Exact dimer ground states of the spin-(3/2, 3/2, 5/2) bond-alternating diamond chain

Each cell n ∈ ℤ has spins aₙ, bₙ and cₙ of lengths 3/2, 3/2 and 5/2 (ħ = 1), in that order. With Tₙ = aₙ + bₙ,

H = D + λV, D = Σₙ 0.5 Tₙ², V = Σₙ [cₙ·Tₙ₊₁ + 2 cₙ·Tₙ].

Singlets on these dimers have energy 0. Bracket the range −λ₋ ≤ λ ≤ λ₊ in which no state is lower.

Bounds are rounded outwards (lower ones down, upper ones up), but values after ≈ are rounded to the nearest. Percentages come from the printed bounds.

If C is a spin, or a sum of spins, outside a dimer of total spin T, and has length at most ℓ, then −r T²/2 ≤ C·T ≤ ℓ T²/2, with r = 1 for ℓ = ½ and ℓ + 1 otherwise, the triplet being the worst case. H ≥ 0 as long as each dimer's term in D pays for its terms in λV.

For λ > 0, the terms of V, grouped by dimer, obey (cₙ₋₁ + cₙ)·Tₙ + cₙ·Tₙ ≥ −(6 + 7/2) Tₙ²/2, so λ₊ ≥ 2/19. H is also the sum of the translates of

0.5 T₂² + λ[c₁·T₂ + 2 c₂·T₂],

which on c₁…c₂ first turns negative at |λ| = 0.1841 for total spin 1, 0.1515 for 2, 0.1273 for 3 and 0.1091 for 4 (and no sooner for any other), so λ₊ ≥ 0.109.

Any state with ⟨λV⟩ < 0 wins once |λ| > ⟨D⟩/|⟨V⟩|. Trial states that gained little or nothing are left out. As a product state that repeats every two cells, couple a₁ with b₁ to a singlet, so that ⟨a₁·b₁⟩ = −15/4; couple c₁ with a₂ to total spin 1, pointing up, so that ⟨c₁·a₂⟩ = −21/4, ⟨cᶻ₁⟩ = 7/4 and ⟨aᶻ₂⟩ = −3/4; likewise c₂ with b₂, pointing up. Per cell this has ⟨D⟩ = 69/32 and ⟨V⟩ = −315/32, so λ₊ ≤ 23/105 ≈ 0.2190. The best state of a finite run, with singlets and unpolarized lone spins elsewhere, gives λ₊ ≤ 1/7 on a₁b₁c₁ (total spin 3/2) and 0.1092 on c₁…c₂ (4). Sharing each term among its copies in a cluster, equally or optimally, gives these lower bounds on λ₊:

best cluster tried of each length | equal shares | optimized | short of 0.1092 by | time
c₁…c₂ | 0.1091 | 0.1091 | 0.092% | 0.03 s

So 0.1091 ≤ λ₊ ≤ 0.1092. The lower bound comes from the row c₁…c₂, and the upper from the finite run c₁…c₂, by separate certificates that are not printed.

For λ < 0, the terms of −V, grouped by dimer, obey −(cₙ₋₁ + cₙ)·Tₙ − cₙ·Tₙ ≥ −(5 + 5/2) Tₙ²/2, so λ₋ ≥ 2/15.

As a product state that repeats every cell, point a₁, b₁, c₁ up. Per cell this has ⟨D⟩ = 6 and ⟨V⟩ = 45/2, so λ₋ ≤ 4/15 ≈ 0.2667. Finite runs give λ₋ ≤ 1/5 on a₁b₁c₁ (total spin 7/2) and 2/15 on c₁…c₂ (6). So λ₋ = 2/15 exactly. The upper bound comes from the finite run c₁…c₂, by a separate certificate that is not printed.